Ising model on the half-garnet lattice, with J₁, J₂, J₃, J₄, J₄′ and h

The infinite half-garnet lattice has sites (3,0,−2), (2,1,0), (−2,3,0), (0,2,1), (1,0,2), (0,−2,3), repeated with periods (4,4,4), (4,−4,4) and (−4,4,4), with metric R² = x² + y² + z². Each site has a spin σ = ±1, and H = Σ J σᵢσⱼ − Σ h σᵢ, counting each pair once, with couplings labelled by symmetry class.

class | R² | example | pairs per site
1 | 6 | (2,1,0) to (0,2,1) | 2
2 | 20 | (2,1,0) to (−2,3,0) | 2
3 | 22 | (−2,3,0) to (1,0,2) | 2
4 | 38 | (6,3,0) to (1,0,2) | 4
4′ | 38 | (−6,1,0) to (0,2,1) | 2

Bound the ground-state energy per site, E₀, for (J₁, J₂, J₃, J₄, J₄′, h) = (6, −2, −3, −2, 1, 7), (3, 1, −1, 1, −1, 17), (8, 1, −1, 1, 1, 25) and (6, 2, −3, 1, 1, 32).

With spatial averages M = ⟨σ⟩ and C = ⟨σᵢσⱼ⟩, the energy per site is E = 2J₁C₁ + 2J₂C₂ + 2J₃C₃ + 4J₄C₄ + 2J₄′C₄′ − hM. An inequality that holds in every state of a small cluster can be averaged over all the cluster's symmetry images. That makes it a linear constraint on these moments in any configuration, periodic or not. Below, a, b, c, … are the values on a cluster's sites, in order, and brackets give the classes of their pairs. Each step adds a constraint that the last optimum violates, and minimizes E again. The steps were picked from a wider search, with the final certificate known.

For (6, −2, −3, −2, 1, 7), E = −7M + 12C₁ − 4C₂ − 6C₃ − 8C₄ + 2C₄′. Term by term, E ≥ −39 at the moments (M, C₁, C₂, C₃, C₄, C₄′) = (1, −1, 1, 1, 1, −1).
On the pair a (2,1,0), b (0,2,1) [in class 1], L₁ = ⟨(1−a)(1−b)⟩ = 1 − 2M + C₁ ≥ 0. It was −2 at the last optimum; now linear programming gives E ≥ −32 at (0, −1, 1, 1, 1, −1).
On the triangle a (3,0,−2), b (−2,3,0), c (0,2,1) [bc in class 1; ac in 3; ab in 4], ⟨(b+c−a)²⟩ = 3 + 2C₁ − 2C₃ − 2C₄ ≥ 1, as the sum is odd, so L₂ = 1 + C₁ − C₃ − C₄ ≥ 0. It was −2; now E ≥ −20 at (0, −1, 1, −1, 1, −1).
On (2,1,0), (6,3,0), (1,0,2) [ac in 1; ab in 2; bc in 4], (a−b+c)² ≥ 1 gives L₃ = 1 + C₁ − C₂ − C₄ ≥ 0. It was −2; now E ≥ −16 at (0, −1, 1, 1, −1, −1).
On (2,1,0), (−2,3,0), (1,0,2) [ac in 1; ab in 2; bc in 3], (a−b+c)² ≥ 1 gives L₄ = 1 + C₁ − C₂ − C₃ ≥ 0. It was −2; now E ≥ −15 at (1, 1, 1, 1, 1, −1).
On (−6,1,0), (0,2,1) [in class 4′], L₅ = ⟨(1−a)(1−b)⟩ = 1 − 2M + C₄′ ≥ 0. It was −2; now E ≥ −14 at (0, −1, 0, 0, 0, −1).
On (2,1,0), (0,2,1), (1,0,2) [all pairs in class 1], (a+b+c)² ≥ 1 gives L₆ = 1 + 3C₁ ≥ 0. It was −2; now E ≥ −13 at (1/3, −1/3, 1/3, 1/3, 1/3, −1/3).
The certificate is E + 13 = (3/2)L₁ + 5L₂ + 3L₃ + L₄ + 2L₅ + (1/2)L₆, in which no term is negative. From above, a search of periodic cells suggests σ = −1 only where x ≡ 1, 3, 6 mod 8 (12-site cell). Per cell 16 of 24, 8 of 24, 8 of 24, 16 of 48 and 16 of 24 pairs are antiparallel, which matches the optimum, so E₀ = −13.
Relative to the ordering energy (a uniformly random configuration’s energy minus this one’s), 13, the gap went 200%, 146%, 54%, 23%, 15%, 7.7%, 0, and dropping one constraint reopens it to 15% (L₁), 51% (L₂), 31% (L₃), 10% (L₄), 15% (L₅) or 7.7% (L₆). For general couplings the multipliers are (h − 4J₄′)/2 on L₁, J₂ − J₃ − 2J₄ on L₂, J₃ − J₂ − 2J₄ on L₃, 2J₄ − J₂ − J₃ on L₄, 2J₄′ on L₅ and (4J₁ + 2J₂ + 2J₃ + 4J₄ + 4J₄′ − h)/6 on L₆. Varying h alone, the proof holds for 4 ≤ h ≤ 10. Above 10 the structure is beaten by σ = +1 everywhere, with moments (1, 1, 1, 1, 1, 1).

For (3, 1, −1, 1, −1, 17), E = −17M + 6C₁ + 2C₂ − 2C₃ + 4C₄ − 2C₄′. With L₁ to L₆, E ≥ −21 at (1, 1, −1, 1, −1, 1).
On (6,3,0), (1,0,2) [in class 4], L₇ = ⟨(1−a)(1−b)⟩ = 1 − 2M + C₄ ≥ 0. It was −2; now E ≥ −15 at (1/3, −1/3, −1, 1, −1/3, 1).
On (2,1,0), (−2,3,0) [in class 2], L₈ = ⟨(1−a)(1−b)⟩ = 1 − 2M + C₂ ≥ 0. It was −2/3; now E ≥ −41/3 at (1/3, −1/3, −1/3, 1, −1/3, 1).
On the tetrahedron a (0,−2,3), b (2,1,0), c (−4,2,−1), d (−3,−4,−2) [ab in 3; da in 4; bc, cd in 4′], one of a = b, b = c, c = d, d ≠ a must fail. Their failure rates obey (1 − C₃)/2 + 2(1 − C₄′)/2 + (1 + C₄)/2 ≥ 1, or L₉ = 2 − C₃ + C₄ − 2C₄′ ≥ 0. It was −4/3; now E ≥ −37/3 at (1/3, −1/3, −1/3, 1, −1/3, 1/3).
On (4,2,−1), (−2,3,0), (1,0,2) [ac, bc in 3; ab in 4′], (a+b−c)² ≥ 1 gives L₁₀ = 1 − 2C₃ + C₄′ ≥ 0. It was −2/3; now E ≥ −181/15 at (1/3, −1/3, −1/3, 11/15, −1/3, 7/15).
On the tetrahedron a (2,1,0), b (6,3,0), c (0,2,1), d (1,0,2) [ac, ad, cd in 1; ab in 2; bd in 4; bc in 4′], ⟨(a+b+c+d−1)²⟩ = 5 − 8M + 6C₁ + 2C₂ + 2C₄ + 2C₄′ ≥ 1, so L₁₁ = 2 − 4M + 3C₁ + C₂ + C₄ + C₄′ ≥ 0. It was −8/15; now E ≥ −199/17 at (7/17, −3/17, −3/17, 13/17, −3/17, 9/17).
On a (3,0,−2), b (2,1,0), c (−2,3,0), d (0,2,1), e (1,0,2), f (0,−2,3) [ab, bd, be, cd, de, ef in 1; ae, bc, df in 2; ad, bf, ce in 3; ac, af, cf in 4], ⟨(a+b+c+d+e+f−3)²⟩ = 15 − 36M + 12C₁ + 6C₂ + 6C₃ + 6C₄ ≥ 1, so L₁₂ = 7 − 18M + 6C₁ + 3C₂ + 3C₃ + 3C₄ ≥ 0. It was −4/17; now E ≥ −104/9 at (4/9, −1/9, −1/9, 7/9, −1/9, 5/9).
On (−5,0,−2), (−2,3,0), (1,0,2) [ab, bc in 3; ac in a further class 6, with R² = 52], (a−b+c)² ≥ 1 gives 1 − 2C₃ + C₆ ≥ 0. On the tetrahedron a (−2,−5,0), b (−6,1,0), c (0,2,1), d (1,0,2) [cd in 1; ad in 4; bc in 4′; ab in 6; ac, bd in a further class 7, with R² = 54], ⟨(a−b+c+d−1)²⟩ = 5 − 4M + 2C₁ + 2C₄ − 2C₄′ − 2C₆ ≥ 1, so 2 − 2M + C₁ + C₄ − C₄′ − C₆ ≥ 0. Adding these two cancels C₆ and leaves L₁₃ = 3 − 2M + C₁ − 2C₃ + C₄ − C₄′ ≥ 0. It was −2/9; now E ≥ −67/6 at (1/2, 0, 0, 2/3, 0, 2/3).
The certificate is E + 67/6 = L₁ + (1/2)L₇ + (3/8)L₈ + (1/8)L₉ + (13/24)L₁₂ + (7/4)L₁₃. Take σ = −1 only at (0,−2,−5), (3,0,−2), (−6,1,0), (6,3,0), (0,2,1), (−1,−4,2), (2,−1,4), (4,2,7), (1,0,10), with periods (8,0,−8), (0,8,−8), (8,8,8) (36-site cell). Per cell 36 of 72, 36 of 72, 12 of 72, 72 of 144 and 12 of 72 pairs are antiparallel, which matches the optimum, so E₀ = −67/6.
Relative to the ordering energy, 67/6, the gap went 88%, 34%, 22%, 10%, 8.1%, 4.8%, 3.5%, 0, and dropping one constraint reopens it to 3.0% (L₁), 3.0% (L₇), 4.5% (L₈), 0.50% (L₉), 3.9% (L₁₂) or 3.5% (L₁₃). The simpler choice of σ = −1 only at (0,6,−5), (3,0,−2), (−6,1,0), (0,2,1), (1,8,2), (2,−1,4), with periods (4,4,4), (−4,12,−4), (−4,−4,12) (24-site cell) has moments (1/2, 0, 0, 3/4, 0, 1/2), so the certificate's nonzero terms are L₉ = 1/4 and L₁₂ = 1/4, and it lies (1/8)·(1/4) + (13/24)·(1/4) = 1/6 above the lower bound.

For (8, 1, −1, 1, 1, 25), E = −25M + 16C₁ + 2C₂ − 2C₃ + 4C₄ + 2C₄′. With L₁ to L₁₃, E ≥ −133/9 at (1/3, −1/3, 1/9, 5/9, −1/3, 5/9).
On (−5,0,−2), (0,2,1), (−1,−4,2) [ab in 4; bc in 4′; ac in a further class 5′, with R² = 48], (a+b−c)² ≥ 1 gives 1 + C₄ − C₄′ − C₅′ ≥ 0. On the tetrahedron a (−4,2,−1), b (2,1,0), c (−2,3,0), d (0,−2,3) [ac in 1; bc in 2; bd in 3; cd in 4; ab in 4′; ad in 5′], ⟨(a−b+c+d−1)²⟩ = 5 − 4M + 2C₁ − 2C₂ − 2C₃ + 2C₄ − 2C₄′ + 2C₅′ ≥ 1, so 2 − 2M + C₁ − C₂ − C₃ + C₄ − C₄′ + C₅′ ≥ 0. Adding these two cancels C₅′ and leaves L₁₄ = 3 − 2M + C₁ − C₂ − C₃ + 2C₄ − 2C₄′ ≥ 0. It was −4/9; now E ≥ −191/13 at (5/13, −3/13, 1/13, 9/13, −3/13, 5/13).
On the tetrahedron a (3,0,−2), b (6,3,0), c (0,2,1), d (1,0,2) [cd in 1; ad in 2; ab, ac in 3; bd in 4; bc in 4′], ⟨(b+c+d−a−1)²⟩ = 5 − 4M + 2C₁ − 2C₂ − 4C₃ + 2C₄ + 2C₄′ ≥ 1, so L₁₅ = 2 − 2M + C₁ − C₂ − 2C₃ + C₄ + C₄′ ≥ 0. It was −4/13; now E ≥ −44/3 at (1/3, −1/3, 0, 2/3, −1/6, 1/2).
The certificate is E + 44/3 = (35/6)L₁ + (7/12)L₄ + (35/12)L₁₁ + (1/2)L₁₃ + (1/4)L₁₄ + (1/12)L₁₅. Take σ = −1 only at (2,−1,−4), (−3,4,−2), (4,2,−1), (−2,−5,0), (−6,1,0), (0,2,1), (7,4,2), (0,−2,3), (−2,5,4), (4,6,5), (3,0,6), (1,0,10), with periods (8,0,−8), (0,8,−8), (8,8,8) (36-site cell). Per cell 48 of 72, 36 of 72, 12 of 72, 84 of 144 and 18 of 72 pairs are antiparallel, which matches the optimum, so E₀ = −44/3.
Relative to the ordering energy, 44/3, the gap went 0.76%, 0.17%, 0, and dropping one constraint reopens it to 4.2% (L₁), 4.8% (L₁₁), 0.76% (L₁₃), 0.76% (L₁₄) or 0.17% (L₁₅). Dropping just L₄ costs nothing. As M = 1/3 − (2/3)L₁ + (1/3)L₄ + (1/6)L₁₁ − (1/6)L₁₅, any configuration within ε of E₀ has 1/3 − 2ε ≤ M ≤ 1/3 + (4/7)ε.

For (6, 2, −3, 1, 1, 32), E = −32M + 12C₁ + 4C₂ − 6C₃ + 4C₄ + 2C₄′. With L₁ to L₁₅, E ≥ −296/15 at (7/15, −1/15, −1/15, 11/15, −1/15, 7/15).
On a (−4,−2,−3), b (−3,−4,−2), c (−5,0,−2), d (−4,2,−1), e (0,2,1), f (−1,−4,2), g (1,0,2), k (0,−2,3), add these lines, whose means follow the arrows:
  −2(a + b + c + d + e + f + g + k) → −16M
  ab + ac + cd + eg + fk + gk → 6C₁
  ad + bc + bf + de + ek + fg → 6C₂
  af + bk + ce + dg → 4C₄
Over 2⁸ states the least sum is −8, so L₁₆ = 4 − 8M + 3C₁ + 3C₂ + 2C₄ ≥ 0. It was −4/15; now E ≥ −39/2 at (1/2, 0, 0, 3/4, 0, 1/2).
The certificate is E + 39/2 = (71/8)L₁ + (7/4)L₇ + (11/8)L₈ + (5/2)L₁₀ + (1/2)L₁₃ + (7/8)L₁₆. Take σ = −1 only at (0,6,−5), (3,0,−2), (−6,1,0), (0,2,1), (1,8,2), (2,−1,4), with periods (4,4,4), (−4,12,−4), (−4,−4,12) (24-site cell). Per cell 24 of 48, 24 of 48, 6 of 48, 48 of 96 and 12 of 48 pairs are antiparallel, which matches the optimum, so E₀ = −39/2.
Relative to the ordering energy, 39/2, the gap went 1.2%, 0, and dropping one constraint reopens it to 4.4% (L₁), 9.4% (L₈), 0.70% (L₁₀), 0.51% (L₁₃) or 1.2% (L₁₆). Dropping just L₇ costs nothing. For general couplings the multipliers are (4J₁ − 12J₂ + J₃ − 24J₄ + 2J₄′ + 3h)/8 on L₁, (J₃ + 8J₄ + 2J₄′ + h − 4J₁ − 4J₂)/4 on L₇, (4J₂ + 3h − 12J₁ − 3J₃ − 24J₄ − 6J₄′)/8 on L₈, (2J₄′ − J₃)/2 on L₁₀, (−J₃ − 2J₄′)/2 on L₁₃ and (4J₁ + 4J₂ + J₃ + 8J₄ + 2J₄′ − h)/8 on L₁₆. Varying J₃ alone, the proof holds for −10 ≤ J₃ ≤ −2. Below −10 the structure is beaten by σ = +1 everywhere, with moments (1, 1, 1, 1, 1, 1).

The searches whose results were kept took 1 s.